A Coulomb centre in an anisotropic trap

(a) A particle in three dimensions has H = p₁² + p₂² + (1/4)p₃² − 1/r + x²/16 + y²/16 + z²/4, with ħ = 1 and momenta p₁, p₂, p₃ along x, y, z. Enclose its lowest energy E₀.
(b) As in (a), with H = p₁² + p₂² + (1/4)p₃² − 1/r + x²/16 + y²/4 + z²/4.
(c) As in (a), with H = p₁² + p₂² + (1/4)p₃² − 1/r + x²/16 + y² + z²/4.

Bounds are rounded outwards (lower ones down, upper ones up). Gaps and percentages come from the rounded numbers as printed.

(a) Split the coefficient of pᵢ² as sᵢ² + tᵢ². Expanding Σ‖(sᵢ∂ᵢ + κxᵢ/r)ψ‖² ≥ 0 gives Σsᵢ²pᵢ² ≥ (κ/r)Σsᵢ(1 − xᵢ²/r²) − κ², and the last sum is at least that of the two smallest sᵢ, so κ can be set to cancel the Coulomb term. The rest of each kinetic term goes to the trap, as t²p² + w²x² ≥ tw.

All of the kinetic energy: s = (1, 1, 1/2) needs κ = 1/(1/2 + 1) = 2/3, so E₀ ≥ −4/9 > −0.445.

One share for all axes: s = (12/13, 12/13, 6/13) leaves t = (5/13, 5/13, 5/26), and needs κ = 1/(6/13 + 12/13) = 13/18, so E₀ ≥ −169/324 + 5/52 + 5/52 + 5/52 = −491/2106 > −0.234.

A radial state sees the averages over the axes, (3/4)(−∇² + V) with V = r²/6 − 4/(3r); call the bracket's lowest level ε. Take ψ = (1 + r)φ with φ = e^(−3r/2), so that ψ′/φ = −3r/2 − 1/2. Averaging over the normalized φ², ⟨rⁿ⁺¹⟩/⟨rⁿ⟩ = (n + 3)/3, so ⟨1/r⟩ = 3/2, ⟨r⟩ = 1, ⟨r²⟩ = 4/3, ⟨r³⟩ = 20/9 and ⟨r⁴⟩ = 40/9. Then
  norm = ⟨r² + 2r + 1⟩ = 4/3 + 2 + 1 = 13/3
  kinetic = ⟨9r²/4 + 3r/2 + 1/4⟩ = 3 + 3/2 + 1/4 = 19/4
  potential = ⟨r⁴/6 + r³/3 + r²/6 − 4r/3 − 8/3 − 4/(3r)⟩ = 20/27 + 20/27 + 2/9 − 4/3 − 8/3 − 2 = −116/27
and ε ≤ (19/4 − 116/27)/(13/3) = 49/468 < 0.105. Hence, from the unrounded value, E₀ ≤ (3/4)ε ≤ 49/624 < 0.079.

So −0.234 ≤ E₀ ≤ 0.079, a gap of 43% of the kinetic energy (0.728). Numerically (uncertified) E₀ ≈ −0.0875. On the same scale the lower bounds −0.445 and −0.234 miss it by 49% and 20%, and the upper by 23%.

(b) All of the kinetic energy: s = (1, 1, 1/2) needs κ = 1/(1/2 + 1) = 2/3, so E₀ ≥ −4/9 > −0.445.

One share for all axes: s = (4/5, 4/5, 2/5) leaves t = (3/5, 3/5, 3/10), and needs κ = 1/(2/5 + 4/5) = 5/6, so E₀ ≥ −25/36 + 3/20 + 3/10 + 3/20 = −17/180 > −0.095.

A share for each axis: s = (4/5, 4/5, 6/13) leaves t = (3/5, 3/5, 5/26), and needs κ = 1/(6/13 + 4/5) = 65/82, so E₀ ≥ −4225/6724 + 3/20 + 3/10 + 5/52 > −0.083.

A radial state sees the averages over the axes, (3/4)(−∇² + V) with V = r²/4 − 4/(3r); call the bracket's lowest level ε. Take ψ = (1 + 5r/3)φ with φ = e^(−5r/3), so that ψ′/φ = −25r/9. Averaging over the normalized φ², ⟨rⁿ⁺¹⟩/⟨rⁿ⟩ = 3(n + 3)/10, so ⟨1/r⟩ = 5/3, ⟨r⟩ = 9/10, ⟨r²⟩ = 27/25, ⟨r³⟩ = 81/50 and ⟨r⁴⟩ = 729/250. Then
  norm = ⟨25r²/9 + 10r/3 + 1⟩ = 3 + 3 + 1 = 7
  kinetic = ⟨625r²/81⟩ = 25/3
  potential = ⟨25r⁴/36 + 5r³/6 + r²/4 − 100r/27 − 40/9 − 4/(3r)⟩ = 81/40 + 27/20 + 27/100 − 10/3 − 40/9 − 20/9 = −1271/200
and ε ≤ (25/3 − 1271/200)/7 = 1187/4200 < 0.283. Hence, from the unrounded value, E₀ ≤ (3/4)ε ≤ 1187/5600 < 0.212.

So −0.083 ≤ E₀ ≤ 0.212, a gap of 34% of the kinetic energy (0.873). Numerically (uncertified) E₀ ≈ 0.0700. On the same scale the lower bounds −0.445, −0.095 and −0.083 miss it by 59%, 19% and 18%, and the upper by 16%.

(c) All of the kinetic energy: s = (1, 1, 1/2) needs κ = 1/(1/2 + 1) = 2/3, so E₀ ≥ −4/9 > −0.45.

One share for all axes: s = (4/5, 4/5, 2/5) leaves t = (3/5, 3/5, 3/10), and needs κ = 1/(2/5 + 4/5) = 5/6, so E₀ ≥ −25/36 + 3/20 + 3/5 + 3/20 = 37/180 > 0.20.

A share for each axis: s = (4/5, 4/5, 6/13) leaves t = (3/5, 3/5, 5/26), and needs κ = 1/(6/13 + 4/5) = 65/82, so E₀ ≥ −4225/6724 + 3/20 + 3/5 + 5/52 = 19039/87412 > 0.21.

A radial state sees the averages over the axes, (3/4)(−∇² + V) with V = 7r²/12 − 4/(3r); call the bracket's lowest level ε. The state ψ = e^(−a²r²/2) has ⟨rⁿ⁺²⟩/⟨rⁿ⟩ = (n + 3)/(2a²) and ⟨r⟩ = 2/(√π·a), and kinetic energy 3a²/2. So ⟨−∇² + V⟩ = 3a²/2 + 7/(8a²) − 8a/(3√π), which has a minimum near a = 1.03, and a = 1 gives ε ≤ 3/2 + 7/8 − 8/(3√π) = 19/8 − 8/(3√π) < 0.88. Hence, from the unrounded value, E₀ ≤ (3/4)ε ≤ 57/32 − 2/√π < 0.66.

So 0.21 ≤ E₀ ≤ 0.66, a gap of 39% of the kinetic energy (1.16). Numerically (uncertified) E₀ ≈ 0.458. On the same scale the lower bounds −0.45, 0.20 and 0.21 miss it by 78%, 22% and 21%, and the upper by 17%.